19 + 4 unequal charges on the sphere S² with the logarithmic repulsion −ln r

23 classical particles lie on the unit sphere in ℝ³: 19 of kind A with charge q = 1 and 4 of kind B with charge q = 4. A pair at chord distance r has the energy qq′ times −ln r. Enclose the lowest total energy E₀.

Bounds are rounded outwards (lower ones down, upper ones up). Unless stated otherwise, gaps come from the printed bounds, and shares of the gap are rounded so that they add up.

With t = x·y = 1 − r²/2, two unit charges have f(t) = −½ ln(2 − 2t). The zonal polynomials of S² are P₁ = t, P₂ = (3t² − 1)/2, P₃ = (5t³ − 3t)/2, P₄ = (35t⁴ − 30t² + 3)/8, … By the addition theorem, Σ_ij z_i z_j P_k(t_ij) ≥ 0 for any weights z.

First take z = q. Then any h = Σ c_k P_k ≤ f with c₁, c₂, … ≥ 0 gives E₀ ≥ [1225c₀ − 83h(1)]/2, as Σq = 35 and Σq² = 83. That is the Delsarte–Yudin problem for M = 1225/83 ≈ 14.759 equal particles. If their low multipoles vanished, a particle's partners would have Σ t^j = M⟨t^j⟩ − 1, with the uniform average ⟨t^j⟩, that is −1, 3.9197, −1, 1.9518, −1, 1.1084, … The best h of degree m touches f at the nodes t of their Gauss or Radau rule, with weights w, and proves 41.5 Σ w f. The table uses the unrounded t and w.
m | t (w) | f(t) | lower bound
1 | −0.073 (13.76) | −0.3817 | −218.0
2 | −1 (3.38), 0.229 (10.38) | −0.6931, −0.2166 | −190.5
3 | −0.622 (6.62), 0.436 (7.14) | −0.5884, −0.06003 | −179.37
4 | −1 (1.4), −0.389 (6.6), 0.515 (5.76) | −0.6931, −0.5107, 0.01485 | −176.61
5 | −0.840 (2.98), −0.227 (5.66), 0.546 (5.11) | −0.6513, −0.4490, 0.04820 | −175.92

A single h touches f at the same t for all pairs, whatever their charges. Instead give pairs of the kinds a and b their own h_ab = c_ab + Σ G_k[a, b] P_k ≤ f. If the matrices G_k are positive semidefinite, each multipole term T_k = ½ Σ_ij q_i q_j G_k[a_i, a_j] P_k(t_ij) is nonnegative, and E is a constant plus Σ_pairs qq′(f − h_ab) + Σ T_k. A certificate of degree 4, checked in interval arithmetic, is
h_AA = −0.23025 + 0.6676 P₁ + 0.2919 P₂ + 0.1435 P₃ + 0.0563 P₄
h_AB = −0.23905 + 0.6255 P₁ + 0.2373 P₂ + 0.0875 P₃ + 0.0216 P₄
h_BB = −0.25415 + 0.5861 P₁ + 0.193 P₂ + 0.0542 P₃ + 0.0083 P₄
The G_k pass an exact positivity test, with determinants 3.0×10⁻⁵, 2.5×10⁻⁵, 0.00012, 7.3×10⁻⁷. The constant is qq′c_ab for each pair, less ½q² Σ_k G_k[a, a] for each particle:
E₀ ≥ 171 × (−0.23025) + 304 × (−0.23905) + 96 × (−0.25415) − 9.5 × 1.1593 − 32 × 0.8416 = −174.3869.

Semidefinite programs give the best certificates. The middle columns are the dual optimum's nearest shell with at least 0.05 partners, as t (partners), and are uncertified.
degree | A around A | A around B | B around B | lower bound | seconds
1 | 0.012 (18) | −0.083 (19) | −0.188 (3) | −217.4 | 0.07
2 | 0.346 (14.39) | 0.208 (13.24) | 0.049 (2.67) | −189.5 | 0.1
4 | 0.683 (7.59) | 0.45 (7.88) | 0.205 (1.98) | −174.32 | 0.2
6 | 0.772 (4.88) | 0.504 (7.45) | 0.191 (1.65) | −172.168 | 0.3
8 | 0.799 (3.87) | 0.549 (6.28) | 0.234 (1.29) | −171.5721 | 0.4
13 | 0.801 (3.79) | 0.552 (6.2) | 0.239 (1.26) | −171.5479 | 0.7
22 | 0.801 (3.74) | 0.551 (6.32) | 0.238 (1.2) | −171.5471 | 1.3

The best of 800 numerical descents (point group C1) has its nearest pairs in these ranges (up to four in a row).
pairs | t (partners) | energy of all such pairs
A around A | 0.84 to 0.69 (3.89), 0.58 to 0.19 (4.63), 0.13 to −0.9 (8.84), −0.98 to −1 (0.63) | −35.19844
A around B | 0.59 to 0.49 (5.75), 0.11 to −0.11 (5), −0.43 to −0.73 (6.5), −0.85 to −0.96 (1.75) | −99.51495
B around B | 0.26 to 0.22 (1.5), −0.31 to −0.33 (1), −1 (0.5) | −36.77027
So −171.5471 ≤ E₀ ≤ −171.4836. Relative to the correlation energy (the 61.20 saved over random positions), the gap is 7.2% with a single h of degree 5, and with matrices 75% at degree 1, 29% at 2, 4.6% at 4, 1.1% at 6, 0.14% at 8, 0.11% at 13 and 0.10% at 22.

From unrounded values, the last gap comes from f − h on AA pairs (34%), f − h on AB pairs (13%), T₉ (11%), T₇ (10%) and other terms, each no larger (32% in all). In the degree-22 certificate, the top eigenvectors of G₁, G₂, …, times the charges, weight a B 3.65, 2.99, 2.1, 1.08, 0.07, −0.82, −1.41 times as much as an A, against the charge ratio 4.